Density-matrix conditions for a C₉H₉ cation with one pentagon in the Pariser–Parr–Pople model

The neutral parent is C₉H₉, with the SMILES [CH2]C=C1C=CC(C=C)=C1. Its nine carbons, numbered in that order, have one π orbital each, and the nine bonds are 1–2–…–8, 3–9 and 6–9. The Hamiltonian is H = −t Σ hᵢⱼ + U Σ nᵢ↑nᵢ↓ + Σ Vᵢⱼ(nᵢ − 1)(nⱼ − 1), where hᵢⱼ = Σσ (c†ᵢσ cⱼσ + h.c.) hops along a bond. Here t = 2.4 eV and U = 11.13 eV. The geometry is idealized as flat, with bonds of 1.4 Å, regular rings, radial bonds from the rings and 120° angles in the chains; 1–2–3–9 and 9–6–7–8 are trans. The last sum has each pair of atoms once. At r Å apart, Vᵢⱼ is the Mataga–Nishimoto form U/(1 + Ur/14.4) rounded to 0.01 eV, which at the shortest distances gives 5.35 eV at 1.40 Å, 4.05 eV at 2.265 Å and 3.87 eV at 2.425 Å.

We bound E₀, the lowest energy of this finite lattice model with eight π electrons and any spin, by minimizing ⟨H⟩ under conditions that every two-electron density matrix obeys. The dual solutions are verified in interval arithmetic.

Bounds are rounded outwards (lower ones down, upper ones up, after a tiny safety margin that can shift even round values). Gaps, gains and their percentages come from the printed numbers.

The Hückel levels are −5.393, −3.677, −2.400, −1.332, −0.834, 1.925, 2.400, 4.511 and 4.800 eV, so eight free electrons close a shell below a gap of 0.498 eV. The best determinant found, which breaks spin symmetry with |n↑ − n↓| up to 0.60, gives E₀ ≤ −16.014 eV and a Lanczos vector of spin 1 over 15,876 determinants gives E₀ ≤ −17.697 eV, a correlation energy of 1.683 eV.

Averaged over spin rotations and the symmetry (1↔8, 2↔7, 3↔6, 4↔5), the one- and two-electron density matrices have 906 distinct entries, which fix ⟨H⟩ and are tied by ⟨Σnᵢ⟩ = 8 and ⟨c†c(Σnᵢ − 8)⟩ = 0. Condition D asks for ⟨A†A⟩ ≥ 0 for every combination A of products cc, which gives blocks of 45 singlet and 36 triplet pairs. Alone, it lets all 28 electron pairs take the ground state of two electrons with the one-body terms divided by 7, after the products of charges are expanded. That energy is at least −6.8827 eV for a singlet and −6.8787 eV for a triplet, so E₀ ≥ 133.56 + 28×(−6.8827) = −59.1556 eV. This puts 4.43 electrons in one orbital.

Q does the same for c†c†, and G for c†c less a constant, with 81 charge and 81 spin operators. T1 and T2 ask for ⟨A†A + AA†⟩ ≥ 0 with A made of ccc or of c†cc, in which three-electron terms cancel. Here their terms lie on at most two atoms or on one of the 11 connected triples. Symmetry splits the blocks further.

conditions | largest block | seconds | E₀ ≥ | gap/correlation energy
DQ | 25 | 1.4 | −28.687 | 653%
DG | 41 | 3.3 | −18.915 | 72%
DQG | 41 | 3.9 | −18.665 | 58%
DQG + T1 | 47 | 4.9 | −18.434 | 44%
DQG + T2 terms within a bond | 41 | 4.0 | −18.665 | 58%
DQG + T2 terms on any two atoms | 113 | 6.0 | −18.573 | 52%
DQG + T1 + T2 | 146 | 11 | −18.270 | 34%

The optima found violate the missing conditions by these lowest eigenvalues, for A with a unit vector of coefficients over distinct products of spin orbitals.

optimum | Q (singlet, triplet) | G (charge, spin) | T1 (spin ½, 3/2) | T2 (spin ½, 3/2)
D | −2.9, −2.9 | −12, −13 | −2.8, −0.99 | −8.4, −8.4
DQ | imposed | −2.9, −1.8 | −0.50, −0.45 | −2.9, −0.86
DG | −0.11, −0.0094 | imposed | −0.065, −0.0034 | −0.072, −0.015
DQG | imposed | imposed | −0.021, −0.0036 | −0.025, −0.016
DQG + T1 | imposed | imposed | imposed | −0.012, −0.012

A most violated T2 operator at the DQG optimum has 10%, 66% and 24% of its weight on one, two and three atoms. Of the 0.395 eV that T1 and T2 gain together, T1 alone brings 58% and T2 within bonds 0%. Taking one block out of DQG lowers its unrounded bound (in eV) by 8.057 for G's charge block, 0.559 for G's spin block, 0.558 for D's singlets, 0.249 for Q's singlets and 0.056 for D's triplets, and by under 0.001 for Q's triplets. Some of the uncertified optimal moments compare with the symmetry-averaged trial state's as follows.

moment | DQ | DQG | all five | trial state
⟨n₁⟩ | 0.996 | 0.846 | 0.844 | 0.867
⟨n₂⟩ | 0.976 | 0.905 | 0.918 | 0.936
⟨n₃⟩ | 0.870 | 0.902 | 0.892 | 0.907
⟨n₄⟩ | 0.964 | 0.906 | 0.906 | 0.887
⟨n₉⟩ | 0.387 | 0.883 | 0.878 | 0.805
⟨n₁↑n₁↓⟩ | 0.00005 | 0.049 | 0.057 | 0.066
⟨n₂↑n₂↓⟩ | 0.0002 | 0.115 | 0.130 | 0.139
⟨n₃↑n₃↓⟩ | 0.001 | 0.110 | 0.127 | 0.145
⟨n₄↑n₄↓⟩ | 0.0001 | 0.086 | 0.097 | 0.109
⟨n₉↑n₉↓⟩ | 0.0003 | 0.065 | 0.077 | 0.060
⟨h₁₂⟩ | 0.019 | 1.348 | 1.371 | 1.424
⟨h₂₃⟩ | 0.110 | 0.995 | 1.016 | 0.963
⟨h₃₄⟩ | 0.110 | 0.871 | 0.865 | 0.988
⟨h₃₉⟩ | 0.567 | 0.927 | 0.951 | 0.881
⟨h₄₅⟩ | 0.043 | 1.167 | 1.195 | 1.124
⟨S₁·S₂⟩ | −0.0003 | −0.361 | −0.353 | −0.371
⟨S₂·S₃⟩ | −0.002 | −0.190 | −0.172 | −0.147
⟨S₃·S₄⟩ | −0.002 | −0.159 | −0.135 | −0.138
⟨S₃·S₉⟩ | −0.010 | −0.174 | −0.164 | −0.084
natural occupation 3 | 1.002 | 1.806 | 1.838 | 1.849
natural occupation 4 | 1.000 | 1.197 | 1.210 | 1.002
natural occupation 5 | 0.999 | 0.768 | 0.738 | 0.980
natural occupation 6 | 0.995 | 0.149 | 0.130 | 0.120

As the electron number N varies, the first three rungs give these lower bounds.

N | best determinant | trial spin | E₀ ≤ | DQ | DG | DQG | last gap/correlation energy
7 | −14.094 | 1/2 | −15.598 | −22.208 | −16.507 | −16.285 | 46%
8 | −16.014 | 1 | −17.697 | −28.687 | −18.915 | −18.665 | 58%
9 | −13.703 | 1/2 | −15.722 | −30.001 | −16.588 | −16.418 | 34%
10 | −5.979 | 0 | −8.203 | −17.698 | −9.066 | −8.624 | 19%
11 | 7.389 | 1/2 | 5.835 | −0.103 | 3.850 | 5.222 | 39%